Relaxation of a shock in a biased exclusion process with up to 4 particles a site

A particle hops from a site with a to a neighbour with b at rate u(a)v(b) times 25/26 to the right and 1/26 to the left, where u(1…4) = 1, 1, 3, 3 and v(0…3) = 3, 3, 1, 1. Detailed balance makes minus the generator similar to a symmetric H = Σhᵢ on the infinite chain. Bound Δ, the infimum of its positive spectrum over finite changes to the empty chain, the full chain and the kink that is empty on the left and full on the right.

All bounds are rounded outwards (lower ones down, upper ones up). The percentage width comes from the printed bounds, as does the percentage after “at least”, which is rounded down.

By occupations, minus the generator has these nonzero blocks on one bond:
01 10 (and 1 more with this spectrum): [[3,−3], [−75,75]]/26, eigenvalues 0, 3
02 11 20 (and 1 more with this spectrum): [[3,−3,0], [−75,78,−3], [0,−75,75]]/26, eigenvalues 0, 63/26, 93/26
03 12 21 30 (and 1 more with this spectrum): [[9,−9,0,0], [−25,28,−3,0], [0,−75,76,−1], [0,0,−225,225]]/26, characteristic polynomial x(338x³ − 4394x² + 13907x − 11151), eigenvalues 0, 1.24, 3.04, 8.71
04 13 22 31 40: [[9,−9,0,0,0], [−25,34,−9,0,0], [0,−25,26,−1,0], [0,0,−225,226,−1], [0,0,0,−225,225]]/26, eigenvalues 0, 0.728, 1.88, 8.12, 9.27
The largest eigenvalue of any block is at most 93/10. The slowest blocks on two bonds are
001 010 100 (and 1 more with this spectrum): [[3,−3,0], [−75,78,−3], [0,−75,75]]/26, eigenvalues 0, 63/26, 93/26
002 011 020 101 110 200 (and 1 more with this spectrum): [[3,−3,0,0,0,0], [−75,81,−3,−3,0,0], [0,−75,78,0,−3,0], [0,−75,0,78,−3,0], [0,0,−75,−75,153,−3], [0,0,0,0,−75,75]]/26, characteristic polynomial x(x − 3)(338x² − 2028x + 2817)(338x² − 3042x + 5859), eigenvalues 0, (78 − 15√2)/26, 2.79, 3, (78 + 15√2)/26, …
3 particles (and 1 more with this spectrum): eigenvalues 0, 1.19, 2.69, 2.99, 3.17, …
4 particles (and 1 more with this spectrum): eigenvalues 0, 0.714, 1.83, 2.53, 3.22, …
5 particles (and 1 more with this spectrum): eigenvalues 0, 1.17, 1.67, 2.76, 3.14, …
6 particles: eigenvalues 0, 1.35, 1.85, 2.58, 2.97, …

Upper bounds. A lone particle or hole has the band w(1 − (5/13)cos k), with w = 3, so Δ ≤ 24/13. A kink's sector has exactly one zero mode, so by min–max the second level of any truncation is at least Δ. The configurations …0044…, …001344…, …0010344…, …002244…, …0014344… give [[9,−9,0,0,0], [−25,40,−3,−9,−3], [0,−75,90,0,0], [0,−25,0,32,0], [0,−75,0,0,90]]/26, whose lowest level is about 0.0266 and whose second is at most 0.895. A droplet, a few particles in the empty chain or holes in the full one, has no zero mode, so its first level counts. It is taken up to translation, at k = 0. Keeping more and more configurations, and leaving out sectors that repeat a last bound:
sector of | configurations kept | Δ ≤ | seconds, including any abandoned larger truncations
…0044… | 5, 23, 226 | 0.895, 0.7016, 0.69590 | 0.6
…00144… | 7, 29, 272 | 1.26, 1.13, 1.12 | 0.8
…00244… | 8, 32, 290 | 1.94, 1.34, 1.27 | 0.7
…00200… | 3, 5, 9, 15, 31 | 2.57, 2.56, 2.56, 2.56, 2.56 | 0.04
…00300… | 6, 15, 45, 120, 496 | 3.53, 3.49, 3.49, 3.49, 3.49 | 0.8
…00400… | 7, 22, 95, 372 | 3.90, 3.69, 3.69, 3.69 | 1
…004100… | 12, 45, 238 | 4.77, 4.39, 4.38 | 1

Lower bounds. Let εₘ be the least nonzero level of m consecutive terms with open ends. Terms more than 1 apart commute, so their products are ≥ 0, and ‖h‖ ≤ 9.3. Squaring the block and adding its translates, as Knabe did, then gives Δ ≥ (mεₘ − 9.3)/(m − 1), which no length below makes positive. More flexibly, a semidefinite program makes Σᵢⱼhᵢhⱼ/(m − |i − j|) − γΣhᵢ/m + Y⊗1 − 1⊗Y ≥ 0 on the block, where Y acts on the excited states of m − 1 terms, within each class of strings that they connect. Over all translates Y cancels and only distant products are missing, so H² ≥ γH and Δ ≥ γ.
m | largest matrix | εₘ ≥ | particles in it | unknowns in Y | γ | seconds
2 | 19 | 0.7135 | 4 | 30 | 0.6941 | 0.09
3 | 85 | 0.6984 | 8 | 813 | 0.69565 | 1
4 | 381 | 0.6972 | 8 | – | not run | 0.5

What mattered at m = 3. Each version of that inequality is limited by a worst block state (uncertified), whose products at distance 0, 1, … add up to about the best γ, in units of its energy. With Y = 0 it has 2, 96, 2% of its energy on successive terms, whereas Y forces equal shares.
version | % of its energy in the leading parts of h, by particles n on the bond | products by distance | γ
Y = 0 | n = 4: 93, n = 1: 2, n = 7: 2, n = 3: 1, the rest: 2 | 0.845, −0.203, 0.001 | 0.642
no products beyond distance 1 | n = 4: 95, n = 3: 1, n = 5: 1, n = 1: 1, the rest: 2 | 0.801, −0.107 | 0.6944
full | n = 4: 95, n = 3: 1, n = 5: 1, n = 1: 1, the rest: 2 | 0.800, −0.105, 0.001 | 0.69565

So 0.69565 ≤ Δ ≤ 0.69590, a width of 0.036% of the upper bound. The sector of …0044… therefore has a level at least 62% below the lone particle's and hole's bands.